Quantum bond vibrations in an acyclic C₉H₁₁⁻ skeleton

In a Su–Schrieffer–Heeger model without Coulomb terms, 10 π electrons in all, each of spin ½, move on 9 carbon atoms, bonded along 1–2–3–4–5–6–7, 2–9, 3–8. The one-electron matrix h has −t on each of the 8 bonds, and each t is the coordinate of its own untruncated oscillator, with the potential (t − 1)²/κ and the quantum ω. In units of an unstrained bond's hopping, κ = 0.5 and ω = 0.05. Enclose the ground energy E, counted from the free oscillators' zero-point energy.

Bounds are rounded outwards (lower ones down, upper ones up), and both terms of a bond's energy are rounded so as to lower it. The tables' gaps come from the printed numbers.

At t = 1, det(x + h) = x(x − 1)(x + 1)(x⁶ − 7x⁴ + 12x² − 2). The occupied Hückel levels are −2.084, −1.572, −1.000, −0.432, 0, which before rounding give −10.175. A Lewis structure that doubles 2–9, 3–8, 4–5, 6–7, at t = 1.5, gives E ≤ −4·2.5 = −10.

At any geometry the electrons' energy is at least −tr|X| + μ, with X = h − μ, and tr|X| ≤ tr(A + XA⁻¹X)/2 for every matrix A > 0. That is quadratic in the t's, so H lies above a set of softened harmonic oscillators. For μ = 0 and a diagonal A, each atom adds −A/2. A bond gains −ct², with c the mean of 1/A on its two atoms, and its ground energy is −c/(1 − κc) + (ω/2)(√(1 − κc) − 1).
A = 1.8, as in McClelland's bound, gives E ≥ −9·0.9 − 8(0.7693 + 0.0038) = −14.2848. Better, take A = 1.4 on the four atoms with one bond, 1.9 on the three atoms with two bonds and 2.3 on the two atoms with three bonds:
one bond of type 1–2: c = 165/266, 1 − κc = 367/532, energy −0.8992 − 0.0043
three bonds of type 1–3: c = 185/322, 1 − κc = 459/644, energy −0.8062 − 0.0039
two bonds of type 2–2: c = 10/19, 1 − κc = 14/19, energy −0.7143 − 0.0036
one bond of type 2–3: c = 210/437, 1 − κc = 332/437, energy −0.6326 − 0.0033
one bond of type 3–3: c = 10/23, 1 − κc = 18/23, energy −0.5556 − 0.0029
So E ≥ −(4·1.4 + 3·1.9 + 2·2.3)/2 − 1·0.9035 − 3·0.8101 − 2·0.7179 − 1·0.6359 − 1·0.5585 = −13.914.

From above, relaxing the bonds to t = 1 + κp, with p the bond order, moves the levels to −2.67, −2.09, −1.41, −0.72, 0, at an elastic cost of 1.807. From the unrounded levels, that determinant gives E ≤ −11.9531, and mixing in states with one phonon and one electron–hole pair gives E ≤ −11.9626 (10 ms). The unrounded levels' HOMO–LUMO gap goes from 0.432 to 0.715. The tables give upper minus lower bound relative to the upper bound's gain over Hückel, here 1.7876. The choice A = |X|, with μ at the Fermi level, makes the inequality exact at one geometry. At the relaxed one its diagonal is 1.08, 2.15, 2.06, 1.67, 1.70, 1.82, 1.32, 1.24, 1.08. The first two rows are worked above, and each later bound is a separate certificate with a full matrix A.
A | E ≥ | gap
a number | −14.2848 | 130%
by number of bonds | −13.914 | 109%
|X| with every t ≈ 1.32 | no bound: the oscillators are unstable | undefined
|X| at the relaxed geometry | −12.0099 | 2.6%
optimized (30 ms) | −12.0089 | 2.6%

At the relaxed geometry the comparison potential touches the true one and is convex, so for classical nuclei that geometry is the global minimum (to 10⁻⁶ in energy). The optimized A leaves frequencies of 0.44, 0.62, 0.65, 0.73, 0.80, 0.84, 0.86, 0.88 times ω. Against the determinant it loses 0.0558, 1.6% of that in the potential's minimum and 98.4% in zero-point energy, while the phonon admixture gains 0.0095. Uncertified:
bonds | Hückel p | relaxed t | mean t in the lower bound
1–2, 2–9 | 0.66 | 1.34 | 1.34
2–3 | 0.35 | 1.15 | 1.15
3–4 | 0.45 | 1.19 | 1.20
3–8 | 0.82 | 1.43 | 1.43
4–5 | 0.79 | 1.42 | 1.42
5–6 | 0.48 | 1.20 | 1.21
6–7 | 0.87 | 1.46 | 1.45

one change | range of relaxed t | E ≥, relaxed A | E ≥, optimized A | E ≤ | gap
ω = 0.03 | as above | −11.988 | −11.987 | −11.958 | 1.6%
ω = 0.3 | as above | −12.294 | −12.267 | −12.004 | 14%
ω = 0.5 | as above | −12.520 | −12.456 | −12.032 | 23%
ω = 1 | as above | −13.087 | −12.892 | −12.088 | 42%
κ = 0.1 | 1.03 to 1.09 | −10.539 | −10.539 | −10.528 | 3.1%
κ = 0.2 | 1.07 to 1.18 | −10.905 | −10.904 | −10.883 | 3.0%
κ = 0.3 | 1.10 to 1.27 | −11.272 | −11.271 | −11.241 | 2.8%
κ = 1.2 | 1.31 to 2.13 | unstable | −14.651 | −14.546 | 2.4%
κ = 1.5 | 1.36 to 2.43 | unstable | −15.819 | −15.675 | 2.6%